Delsarte–Yudin bounds for 28 particles on a circle with the harmonic contact repulsion max(0, 1 − r/1.4)²

N = 28 classical particles lie on the unit circle in ℝ², and r is the chord between two. The energy E sums max(0, 1 − r/1.4)² over all 378 pairs, and E₀ is its minimum. Particles may coincide.

Bounds are rounded outwards (lower ones down, upper ones up). Gaps and the slack on the trial come from the printed bounds.

Write max(0, 1 − r/1.4)² as f(t), with t = x·y = 1 − r²/2. For a pair at the angle θ put P_k(t) = cos kθ. By the addition theorem, each structure factor S_k = 1 + (1/14) Σ_pairs P_k(t) is a sum of squares. For h = Σ c_k P_k,
E = 392 c₀ − 14 h(1) + Σ_pairs (f − h) + 14 Σ_(k≥1) c_k S_k,
so E₀ ≥ 392 c₀ − 14 h(1) if h ≤ f and c₁, c₂, … ≥ 0. Numerically f = 0.153 + 0.274 P₁ + 0.197 P₂ + 0.116 P₃ + 0.0602 P₄ + 0.0342 P₅ + 0.0249 P₆ + 0.0196 P₇ + 0.0145 P₈ + … No coefficient with 1 ≤ k ≤ 20 is below −10⁻⁵.

Linear programs find h, and interval arithmetic proves h ≤ f. The dual optimum (uncertified) gives a particle w partners at each contact point t, and its first negative S_k shows the least degree worth trying next. Up to degree 1 nothing beats h = 0 noticeably.
degree | t (w) with w ≥ 0.01 | f(t) | lower bound | next S_k ≤ −0.002 (k ≤ 30) | seconds
2 | −1 (9.2), 0.462 (17.8) | 0, 0.067 | 16.6 | S₃ = −26 | 0.03
3 | −0.713 (13.8), 0.673 (13.2) | 0, 0.178 | 32.9 | S₄ = −26 | 0.06
4 | −1 (5.6), −0.321 (11.1), 0.779 (10.4) | 0, 0, 0.276 | 40.15 | S₅ = −26 | 0.04
5 | −0.872 (9.1), −0.236 (2), 0.036 (7.5), 0.842 (8.4) | 0, 0, 7×10⁻⁵, 0.358 | 42.36 | S₆ = −24 | 0.08
7 | −0.925 (7), −0.39 (6.9), 0.366 (6.9), 0.902 (6.2) | 0, 0, 0.038, 0.468 | 44.49 | S₈ = −25 | 0.09
9 | −0.954 (5.4), −0.619 (5.1), −0.251 (1.8), 0.049 (4.6), 0.584 (5.3), 0.933 (4.8) | 0, 0, 0, 0.0002, 0.121, 0.545 | 45.653 | S₁₀ = −21 | 0.09
12 | −1 (2.1), …, 0.072 (1.6), 0.376 (3.8), 0.74 (4), 0.955 (3.6) | 0, …, 0.001, 0.041, 0.235, 0.617 | 46.259 | S₁₃ = −20 | 0.07
30 | −0.995 (1.8), …, 0.641 (1.9), 0.788 (1.9), 0.902 (2), 0.975 (2) | 0, …, 0.156, 0.286, 0.468, 0.706 | 46.58216 | – | 0.1

The best of 300 descents has, numerically, the same distances around every particle. Its pairs lie at t = −1 (×14), −0.975 (×28), −0.901 (×28), −0.782 (×28), −0.623 (×28), −0.434 (×28), −0.223 (×28), 0 (×28), 0.223 (×28), 0.434 (×28), 0.623 (×28), 0.782 (×28), 0.901 (×28), 0.975 (×28), where f = 0, 0, 0, 0, 0, 0, 0, 0, 0.01195, 0.05758, 0.1445, 0.2790, 0.4653, 0.7057 (at the unrounded t). Its S_k start 0, 0, 0, 0, 0, 0, 0, 0. Its verified energy gives 46.58216 ≤ E₀ ≤ 46.59146. Random positions average 57.70, so the correlation energy (the amount that the upper bound saves) is 11.11. Relative to the correlation energy, the gap is 270% at degree 2, 123% at 3, 58% at 4, 38% at 5, 19% at 7, 8.4% at 9, 3.0% at 12 and 0.084% at 30.

A short certificate is exactly
h = 0.14478 + 0.2591 P₁ + 0.1844 P₂ + 0.1043 P₃ + 0.0487 P₄ + 0.023 P₅ + 0.0145 P₆ + 0.0099 P₇ + 0.005 P₈ + 0.0014 P₉,
with h ≤ f proved on 26 subintervals. It has h(1) = 0.79508 against f(1) = 1, so E₀ ≥ 45.622. Its slack on the trial is 0.969. From unrounded values, the S_k supply under 0.1% of that. The table shares out the rest, assigning the trial's pairs to the nearest local minimum of f − h.
t | P₁, P₂, P₃, P₄, P₅, P₆, P₇, P₈, P₉ | f | h | pairs | share of slack
−0.954 | −0.954, 0.82, −0.611, 0.346, −0.048, −0.253, 0.532, −0.761, 0.921 | 0 | −0.00009 | 98 | 2.1%
−0.608 | −0.608, −0.261, 0.925, −0.864, 0.126, 0.711, −0.991, 0.493, 0.391 | 0 | −0.00002 | 28 | 0.1%
−0.271 | −0.271, −0.853, 0.733, 0.456, −0.98, 0.076, 0.939, −0.585, −0.622 | 0 | −0.00002 | 56 | 0.4%
0.048 | 0.048, −0.995, −0.144, 0.982, 0.238, −0.959, −0.33, 0.927, 0.419 | 0.00021 | 0.00002 | 56 | 8.6%
0.583 | 0.583, −0.32, −0.956, −0.795, 0.03, 0.829, 0.937, 0.264, −0.63 | 0.12089 | 0.12075 | 56 | 8.3%
0.933 | 0.933, 0.741, 0.45, 0.098, −0.267, −0.596, −0.845, −0.981, −0.985 | 0.54542 | 0.54542 | 84 | 80.5%

The same h gives E₀ ≥ 0.07239N² − 0.39754N for every N.
N | lower | upper
26 | 38.599 | 39.342
27 | 42.038 | 42.894
28 | 45.622 | 46.59146
29 | 49.35 | 50.44
30 | 53.22 | 54.44